Choosing moments to bound the energy of a nine-site piece of the triangular lattice in the Hubbard model

The sites, with one orbital each, lie on a triangular grid:

   1   2       3
 4   5   6   7   8
       9

The 13 nearest-neighbour bonds are 1–2, 4–5–6–7–8, 1–4, 1–5, 2–5, 2–6, 3–7, 3–8, 5–9 and 6–9. The Hamiltonian is H = −t Σ hᵢⱼ + U Σ nᵢ↑nᵢ↓, where hᵢⱼ = Σσ (c†ᵢσ cⱼσ + h.c.) hops along a bond. Here t = −1 and U = 3, so energies are in units of |t|.

E₀ is the lowest energy of this finite lattice model with nine electrons. Which of nine families of constraints raise a lower bound on it most cheaply?

Bounds are rounded outwards (lower ones down, upper ones up). Unless stated otherwise, gaps and percentages come from the printed numbers.

The one-electron levels are −2, −1.703, −1.227, −1, −0.579, 0.120, 1, 2.093 and 3.296, so nine free electrons leave an open shell, with one in the orbital at −0.579, at a total of −12.44. With the interaction, the best determinant found gives E₀ ≤ −5.916, and a Lanczos vector of spin 1/2 over 15,876 determinants gives E₀ ≤ −6.898. Their difference, 0.982, serves as the correlation energy.

A ground state chosen with total Sᶻ = ½ makes the matrix ⟨A†B⟩ positive semidefinite for A, B in any list of operators, and has ⟨A†(Σnᵢ − 9)⟩ = ⟨A†(Sᶻ − ½)⟩ = 0, so the least ⟨H⟩ under these conditions is a lower bound. The first list has 1, cᵢσ, nᵢ, nᵢ↑nᵢ↓, cᵢ↑cᵢ↓, the spins Sᵢ and their adjoints. Averaging over the symmetry (3↔8) leaves 398 unknown moments, and the bound is −12.008. No state has the optimal moments found. They make site 5 empty, single and double with probabilities p₀ = 0.000, p₁ = 1.000 and p₂ = 0.000, for which Cauchy–Schwarz limits √(⟨h₁₅⟩² + ⟨h₂₅⟩² + ⟨h₄₅⟩² + ⟨h₅₆⟩² + ⟨h₅₉⟩²) to √(8p₁)(√p₀ + √p₂) = 0.00, yet they have √(0.662² + 0.310² + 1.056² + 0.638² + 1.317²) = 1.95.

At site 1 the equations of motion are
  [c₁↑, H] = c₂↑ + c₄↑ + c₅↑ + 3n₁↓c₁↑,
  [n₁↓c₁↑, H] = 3n₁↓c₁↑ + (n₁↓c₂↑ − S⁻₁c₂↓ + c†₂↓c₁↑c₁↓) + (n₁↓c₄↑ − S⁻₁c₄↓ + c†₄↓c₁↑c₁↓) + (n₁↓c₅↑ − S⁻₁c₅↓ + c†₅↓c₁↑c₁↓).
They suggest some of these nine candidates, each taken together with adjoints, spin-rotated images and i ↔ j:
- Hubbard operators: nᵢ↓cᵢ↑ on the 9 sites
- bond hops: c†ᵢσ cⱼσ′ on the 13 bonds
- spin-dressed electrons: Sᶻᵢcⱼ↑ + S⁻ᵢcⱼ↓ on the 13 bonds
- charge-dressed electrons: nᵢcⱼ↑ on the 13 bonds
- pair-dressed holes: c†ⱼ↓cᵢ↑cᵢ↓ on the 13 bonds
- spin-3/2 operators: S⁺ᵢcⱼ↓ on the 13 bonds
- exchange operators: Sᵢ·Sⱼ on the 13 bonds
- distant pair dressings: c†ₖ↓cᵢ↑cᵢ↓ on the 11 pairs i, k two bonds apart
- two-site density matrices: ρ ⪰ 0 on the 13 bonds

Each round tries every candidate left. The table gives the share of the remaining gap that it closes, and in brackets the moments that it adds. Of those that close at least 2% and a third of the round's largest share, the best per added moment is kept. A row ends when its family is kept, and too large means over 3500 moments. Nothing tried in round 5 reaches 2%, so we stop there. Figures for sets whose bounds aren't printed use unrounded values.

candidate | round 1 | round 2 | round 3 | round 4 | round 5
Hubbard operators | 78% (172) | 67% (102)
bond hops | 80% (1164) | 68% (1118) | 26% (1118) | 9% (932) | too large
spin-dressed electrons | <0.1% (846) | 23% (776) | 62% (1031)
charge-dressed electrons | 55% (773) | 26% (703) | 17% (931) | 22% (1503)
pair-dressed holes | 39% (717) | 7% (671) | 14% (953) | 21% (1551) | too large
spin-3/2 operators | <0.1% (1260) | 6% (1201) | 2% (1456) | 14% (1615) | too large
exchange operators | 0% (275) | 2% (275) | <0.1% (275) | <0.1% (247) | 0% (221)
distant pair dressings | 8% (573) | 4% (573) | 4% (777) | 8% (1455) | too large
two-site density matrices | 40% (70)

round | added | moments | largest block | seconds for the kept set | E₀ ≥ | gap/correlation energy
1 | two-site density matrices | 468 | 23 | 0.3 | −9.953 | 311%
2 | Hubbard operators | 570 | 23 | 0.5 | −7.896 | 102%
3 | spin-dressed electrons | 1601 | 39 | 2.1 | −7.277 | 39%
4 | charge-dressed electrons | 3104 | 62 | 11 | −7.194 | 30%

The spin-dressed electrons work together with the two-site density matrices: they raise the bound by under 0.001 in round 1, but by 0.717 in round 2. Once the Hubbard operators are in, the gain from bond hops falls from 2.076 to 0.260. Leaving one family out of the final set multiplies its gap by 1.00 (two-site density matrices), 4.1 (Hubbard operators), 2.8 (spin-dressed electrons) and 1.28 (charge-dressed electrons).

Here are some uncertified moments of the optima found, beside the symmetry-averaged trial state's. Some spin correlations are left out.

moment | round 1 | round 2 | round 4 | trial state
⟨n₁⟩ | 1.018 | 1.013 | 1.016 | 1.027
⟨n₂⟩ | 0.989 | 0.981 | 0.950 | 0.915
⟨n₃⟩ | 0.997 | 1.011 | 1.040 | 1.086
⟨n₄⟩ | 0.983 | 0.971 | 0.966 | 0.952
⟨n₅⟩ | 1.054 | 1.077 | 1.097 | 1.084
⟨n₆⟩ | 1.001 | 0.982 | 0.980 | 0.978
⟨n₇⟩ | 0.986 | 0.989 | 0.975 | 0.953
⟨n₁↑n₁↓⟩ | 0.073 | 0.123 | 0.153 | 0.176
⟨n₂↑n₂↓⟩ | 0.048 | 0.085 | 0.105 | 0.114
⟨n₃↑n₃↓⟩ | 0.079 | 0.103 | 0.136 | 0.177
⟨n₄↑n₄↓⟩ | 0.054 | 0.071 | 0.099 | 0.110
⟨n₅↑n₅↓⟩ | 0.106 | 0.183 | 0.224 | 0.224
⟨n₆↑n₆↓⟩ | 0.062 | 0.137 | 0.156 | 0.168
⟨n₇↑n₇↓⟩ | 0.073 | 0.107 | 0.117 | 0.111
⟨h₁₂⟩ | −1.119 | −0.920 | −1.023 | −1.117
⟨h₁₄⟩ | −0.985 | −0.970 | −0.908 | −0.903
⟨h₁₅⟩ | −0.685 | −0.704 | −0.672 | −0.646
⟨h₂₅⟩ | −0.540 | −0.555 | −0.450 | −0.310
⟨h₂₆⟩ | −0.990 | −0.750 | −0.814 | −0.879
⟨h₃₇⟩ | −0.826 | −0.760 | −0.672 | −0.567
⟨h₃₈⟩ | −1.143 | −1.105 | −1.209 | −1.504
⟨S₁·S₂⟩ | – | – | −0.230 | −0.233
⟨S₁·S₄⟩ | – | – | −0.196 | −0.159
⟨S₁·S₅⟩ | – | – | −0.046 | −0.036
⟨S₂·S₅⟩ | – | – | −0.040 | 0.021
⟨S₂·S₆⟩ | – | – | −0.135 | −0.125
⟨S₃·S₇⟩ | – | – | −0.093 | −0.025

With the multipliers checked in interval arithmetic, the families kept give −7.194 ≤ E₀ ≤ −6.898. For other values of U, here is the bracket with the first list and Hubbard operators, and the share of it that one more family closes. Families that would need 1800 moments or more in the original model are left out.

U | −8 | −2 | 1 | 2 | 4 | 8 | 16
E₀ ≤ | −37.585 | −17.592 | −10.276 | −8.423 | −5.704 | −3.239 | −1.705
E₀ ≥ | −39.246 | −18.027 | −10.455 | −9.085 | −7.170 | −4.882 | −2.839
bond hops | 11% | 24% | 28% | 32% | 26% | 26% | 24%
spin-dressed electrons | 16% | 34% | 69% | 69% | 65% | 72% | 79%
charge-dressed electrons | 33% | 43% | 40% | 27% | 19% | 16% | 12%
pair-dressed holes | 28% | 30% | 20% | 16% | 11% | 7% | 4%
exchange operators | 0% | 0% | 0% | 0% | 0% | 0% | 0%
distant pair dressings | 11% | 13% | 10% | 4% | 1% | 0.4% | 0.1%
two-site density matrices | 19% | 11% | 10% | 14% | 11% | 12% | 12%